Closed-walk bounds for the Γ-matrix Kitaev model on a bond-depleted simple cubic lattice, K = (1, 1, 3, 3)

Spins 3/2, each with five anticommuting Hermitian matrices Γ that square to 1, sit on an infinite simple cubic lattice with 2/9 of its bonds removed. Its 3D cell has three sites (A1, A2, B), and A1(1,0,0) is A1 shifted by (1,0,0) cells. Each cell's seven bonds form four symmetry classes:
class 1, K₁ = 1: A1–A1(1,0,0), A2–A2(1,0,0) (making chains)
class 2, K₂ = 1: A1–B(0,1,0), A2–B (making three-site paths)
class 3, K₃ = 3: A1–A2(0,0,1) (making dimers)
class 4, K₄ = 3: A1–B, A2–B(0,1,0) (making three-site paths)
A site uses a different Γ for each of its bonds in H = Σ K ΓᵢΓⱼ. Bound the ground-state energy per site, e, without assuming a flux sector.

Bounds are rounded outwards (lower ones down, upper ones up), and any percentage after “over” down. Gaps come from the printed bounds.

Kitaev's mapping turns H into free Majorana fermions with conserved bond signs uᵢⱼ = −uⱼᵢ = ±1. For the best signs, e = −⟨|ε|⟩/2, averaged over the eigenvalues ε of Mᵢⱼ = iKuᵢⱼ. Row sums show |ε| ≤ 9. The moments μₙ = ⟨εⁿ⟩ count closed walks, and odd loops cancel against their reverses. Let w₁, w₂ be the mean product of iu around these loops, from −1 (π flux) to 1:
w₁: A1–A1(1,0,0)–A2(1,0,1)–A2(0,0,1), one square a cell
w₂: A1–B–A2–B(0,1,0), one square a cell
With ΣK² = 21 at A1 and 20 at B,
  μ₂ = 62/3
  μ₄ = 690 + 24w₁ + 24w₂
  μ₆ = 80054/3 + 2304w₁ + 2232w₂ + 904v
where −1 ≤ v ≤ 1 averages the ten further loops a cell that 6 steps can trace.

Cauchy–Schwarz gives e ≥ −√μ₂/2 ≥ −2.2731. An even polynomial that touches t = |ε| from above at 3 and 6 uses more:
  32076 + 6075t² − 108t⁴ + t⁶ − 26244t = (t − 3)²(t − 6)²(99 + 18t + t²) ≥ 0.
Averaging gives 26244⟨|ε|⟩ ≤ 329372/3 − 288w₁ − 360w₂ + 904v, which is at most 334028/3, at w₁ = −1, w₂ = −1 and v = 1. So e ≥ −83507/39366 > −2.1213.

For a trial sector, take u = 1 along each bond as listed, but −1 on A2–B(0,1,0), A1(0,0,1)–A2(0,0,2) and A2(0,0,1)–B(0,1,1), repeated by (1,1,0), (1,−1,0) and (0,1,1). Then w₁ = −1 and w₂ = −1, and this sector has μ₄ = 642 and μ₆ = 68726/3. Hölder's inequality gives e ≤ −√(μ₂³/μ₄)/2 ≤ −1.8539, and polynomials under |ε| of degree 8 and 32 give −2.0208 and −2.0881. An uncertified band sum is −2.0895.

Any even polynomial above |ε| on [0, 9] bounds e from below once every loop is given its worst flux. A linear program picks one of each degree, and Sturm's theorem checks it. The last two columns describe the uncertified optimum, and like the gap they use the loop relations.
degree | loop types | e ≥ | with loop relations | relative gap to −2.0881 | touches at t | w₁, w₂
2 | 0 | −2.2731 | −2.2731 | 8.9% | 4.5 | –
4 | 2 | −2.2035 | −2.2035 | 5.5% | 4.1, 9.0 | −1, −1
6 | 9 | −2.1205 | −2.1175 | 1.4% | 2.8, 6.1 | −1, −1
8 | 34 | −2.1177 | −2.1120 | 1.1% | 2.6, 6.0, 9.0 | −1, −1
10 | 175 | −2.1126 | −2.0975 | 0.45% | 2.2, 4.8, 6.5 | −0.94, −0.94
The 5076 loop relations at degree 10 are among the linear inequalities that follow when two loops' signs fix that of a third.

The best lower bound is the table's entry for degree 10 with loop relations, from a separate polynomial that isn't printed. So −2.0975 ≤ e ≤ −2.0881. At degree 10 with the loop relations, w₁ ≥ −0.23 would force e ≥ −2.0880, so over 61% of those squares have π flux; and w₂ ≥ −0.27 would force e ≥ −2.0880, so over 63% of those squares have π flux.